Bottom of the lowest band, from local energies, in a hexagonal lattice with space group P3m1

A particle in the infinite continuum has H = −∇² + V, where

V = −0.5 C₁ − 0.4 C₂
C₁ = sin x − sin y − sin(x − y)
C₂ = cos(x + z) + cos(y − z) + cos(x − y − z)

The coordinates are the phases bᵢ·r of the cell's reciprocal basis, so ∇² = ∂x² + ∂x∂y + ∂y² + 1.5∂z², with energies in units of ħ²b₁²/2m. Reciprocal vectors G = (h, j, l) have integer entries, and |G|² = h² + hj + j² + 1.5l². Bound the least energy E₀, which is measured from V's mean.

Bounds are rounded outwards (lower ones down, upper ones up). Percentages come from the printed numbers.

Term by term V ≥ −(0.5×3 + 0.4×3) = −2.7, and subdividing the cell proves V ≥ v = −2.5. To improve on E₀ ≥ −2.5, write H = (∇ + ∇S)†·(∇ + ∇S) + ε, with S real and periodic. Here ε = V + ∇²S − |∇S|² is the local energy of exp(−S). The first term is nonnegative and annihilates exp(−S), so min ε ≤ E₀ ≤ max ε (Barta).

Build S from C₁ and C₂. Each symmetrized wave C below has −∇²C = tC, so its coefficient in ∇Cᵢ·∇Cⱼ is that in CᵢCⱼ times (tᵢ + tⱼ − t)/2.

wave | t | size at most
C₁ | 1 | 3
C₂ | 2.5 | 3
C₃ = cos x + cos y + cos(x − y) | 1 | 3
C₄ = sin z | 1.5 | 1
C₅ = sin(x − z) − sin(y + z) − sin(x − y + z) | 2.5 | 3
C₆ = cos(2x − y) + cos(x − 2y) + cos(x + y) | 3 | 3
C₇ = cos 2x + cos 2y + cos(2x − 2y) | 4 | 3
C₈ = [cos(2x − y) + cos(x − 2y) + cos(x + y)] sin z | 4.5 | 3
C₉ = sin(2x + z) − sin(2y − z) − sin(2x − 2y − z) | 5.5 | 3
C₁₀ = cos(x − 2z) + cos(y + 2z) + cos(x − y + 2z) | 7 | 3
C₁₁ = cos(2x + 2z) + cos(2y − 2z) + cos(2x − 2y − 2z) | 10 | 3

C₁² = 3/2 − C₃ + C₆ − (1/2) C₇, so |∇C₁|² = 3/2 − (1/2) C₃ − (1/2) C₆ + (1/2) C₇
C₁C₂ = −(3/2) C₄ − C₅ − C₈ + (1/2) C₉, so ∇C₁·∇C₂ = −(3/2) C₄ − (1/2) C₅ + (1/2) C₈ − (1/2) C₉
C₂² = 3/2 + C₆ + C₁₀ + (1/2) C₁₁, so |∇C₂|² = 15/4 + C₆ − C₁₀ − (5/4) C₁₁

For S = s₁C₁ + s₂C₂, ε has mean −1.5 s₁² − 3.75 s₂², and its terms include C₁ times −0.5 − s₁ and C₂ times −0.4 − 2.5 s₂.

The coefficients −0.5 and −0.16 would make ∇²S cancel V. Tuned for a term-by-term estimate, S = −0.18 C₁ − 0.16 C₂ gives
ε = −0.1446 − 0.32 C₁ + 0.0162 C₃ + 0.0864 C₄ + 0.0288 C₅ − 0.0094 C₆ − 0.0162 C₇ − 0.0288 C₈ + 0.0288 C₉ + 0.0256 C₁₀ + 0.032 C₁₁.
The waves add up to at most 1.6038 in size, so E₀ ≥ −1.749.

Tuned for the true minimum, S = −0.27 C₁ − 0.14 C₂ gives
ε = −0.18285 − 0.23 C₁ − 0.05 C₂ + 0.03645 C₃ + 0.1134 C₄ + 0.0378 C₅ + 0.01685 C₆ − 0.03645 C₇ − 0.0378 C₈ + 0.0378 C₉ + 0.0196 C₁₀ + 0.0245 C₁₁.
Subdivision proves −0.899 ≤ ε ≤ 0.75 everywhere.

Since min ε is concave in S, it can be maximized numerically, and then proved by subdivision. The listed waves join S in order of their terms' sizes in the last ε above. The shortfall is measured from the upper end of −0.5100 ≤ E₀ ≤ −0.5099, which Ritz's method and a Schur complement give in 700 fully symmetric functions (the ground state is positive, so it has that symmetry).

waves in S | rounded coefficients of C₁, C₂ | E₀ ≥ | relative shortfall | time
C₁ and C₂ | −0.27, −0.14 | −0.895 | 76% | 58 ms
+ C₄, C₅ | −0.33, −0.11 | −0.807 | 58% | 0.1 s
+ C₃, C₈, C₉ | −0.35, −0.16 | −0.686 | 35% | 0.5 s
+ C₆, C₇, C₁₀, C₁₁ | −0.40, −0.15 | −0.633 | 24% | 0.6 s
+ 11 more from the previous row's ε | −0.43, −0.15 | −0.587 | 15% | 0.8 s
+ 22 more from the previous row's ε | −0.45, −0.14 | −0.548 | 7.5% | 1.2 s

Add one wave to C₁ and C₂ and optimize again, for six of the nine others. C₃ with a rounded coefficient of 0.069 gives E₀ ≥ −0.834 (removing 16% of the shortfall), C₄ with 0.11 gives −0.850 (12%), C₇ with −0.014 gives −0.818 (20%) and C₉ with 0.016 gives −0.825 (18%). C₅ and C₈ each remove little or nothing.

Second-order perturbation theory gives −0.5²×(3/2)/1 − 0.4²×(3/2)/2.5 ≈ −0.4710, which is provably too high, by about 7.6% of |E₀|.